Quantum Max Cut on a tree with 10 vertices

On 10 qubits, hᵢⱼ = (1 − SWAPᵢⱼ)/2 projects on a singlet. Bound the top eigenvalue λ of Σ hᵢⱼ over the 9 edges 1–2, 2–3, 3–4, 4–5, 4–6, 4–7, 7–8, 8–9, 9–10.

Bounds are rounded outwards (lower ones down, upper ones up). Percentages come from the printed bounds, and the share of λ that the matching achieves is rounded down.

Any state's score bounds λ from below. A maximum cut, {1,3,5,6,7,9} | {2,4,8,10}, takes every edge, and scores 9/2 as a product state. Singlets on the matching 2–3, 4–6, 7–8, 9–10 leave 1/4 on the other edges, and score 4 + 5/4 = 5.25.

From above, a star of d edges has Σh ≤ (d+1)/2, so the positive parts of 2⟨h⟩ − 1 form a fractional matching. Its dual, yᵢ + yⱼ ≥ 1 with y = 1 on {2,4,7,9} (0 elsewhere), gives λ ≤ (9 + 4)/2 = 6.5.

Squares of Hermitian operators are nonnegative, and expand by h² = h and {hᵢⱼ, hᵢₖ} = (hᵢⱼ + hᵢₖ − hⱼₖ)/2.
  (3 − 2(h₁,₂ + h₂,₃))² = 9 − 6(h₁,₂ + h₂,₃) − 2h₁,₃, weight 126
  (7 − 3(h₃,₄ + h₄,₅ + h₄,₆) − 2h₄,₇)² = 49 − 21(h₃,₄ + h₄,₅ + h₄,₆) − 15h₄,₇ − 4.5(h₃,₅ + h₃,₆ + h₅,₆) − 3(h₃,₇ + h₅,₇ + h₆,₇), weight 36
  (5 − 2h₄,₇ − 4h₇,₈)² = 25 − 12h₄,₇ − 20h₇,₈ − 4h₄,₈, weight 18
  (4 − 3h₇,₈ − 2h₈,₉)² = 16 − 12h₇,₈ − 9h₈,₉ − 3h₇,₉, weight 33
  (7 − 3h₈,₉ − 6h₉,₁₀)² = 49 − 24h₈,₉ − 39h₉,₁₀ − 9h₈,₁₀, weight 19
The weighted sum is ≥ 0, with constant 126×9 + 36×49 + 18×25 + 33×16 + 19×49 = 4807. Dropping non-edges, each coefficient of −h should reach 756:
  1–2: 126×6 = 756
  2–3: 126×6 = 756
  3–4: 36×21 = 756
  4–5, 4–6: 36×21 = 756
  4–7: 36×15 + 18×12 = 756
  7–8: 18×20 + 33×12 = 756
  8–9: 33×9 + 19×24 = 753, short by 3
  9–10: 19×39 = 741, short by 15
Since h ≤ 1, λ ≤ (4807 + 18)/756 < 6.3823.

Diagonalization certifies 6.16316 ≤ λ ≤ 6.16317. Measured from the lower end, the stars are 5.5% off and these squares 3.6%. At level k of a hierarchy, a semidefinite program finds the best sum of squares of degree-k polynomials in Paulis or swaps:
  Pauli level 1 (37 moments): λ ≤ 9.0001, 46% off
  swap level 1 (471 moments, 0.1 s): λ ≤ 6.1817, 0.30% off
  Pauli level 2 (471 moments, 0.2 s): λ ≤ 6.1715, 0.14% off
  swap level 1 plus products of two edges (759 moments, 0.4 s): λ ≤ 6.16345, 0.0047% off

Uncertified ⟨h⟩ at swap level 1 (in brackets, the top eigenstate), for one edge of each symmetry class: 0.81 (0.82) on 1–2, 0.66 (0.65) on 2–3, 0.57 (0.57) on 3–4, 0.66 (0.67) on 4–5, 0.50 (0.48) on 4–7, 0.87 (0.86) on 7–8, 0.53 (0.52) on 8–9, 0.91 (0.92) on 9–10.

Total spin 5 scores 0. For each lower total spin S, the top eigenvalue, and its bound from swap level 1 with ⟨hS²⟩ = S(S+1)⟨h⟩ imposed:
  S = 4, irrep [9,1], dimension 10 − 1 = 9: 2.592; bound 2.592
  S = 3, irrep [8,2], dimension 45 − 10 = 35: 4.251; bound 4.344
  S = 2, irrep [7,3], dimension 120 − 45 = 75: 5.641; bound 5.706
  S = 1, irrep [6,4], dimension 210 − 120 = 90: 6.163; bound 6.181
  S = 0, irrep [5,5], dimension 252 − 210 = 42: 5.880; bound 5.892
Only S = 1 has a bound reaching λ.

By the printed squares alone, the matching achieves 5.25/6.3823 ≥ 82.2% of λ.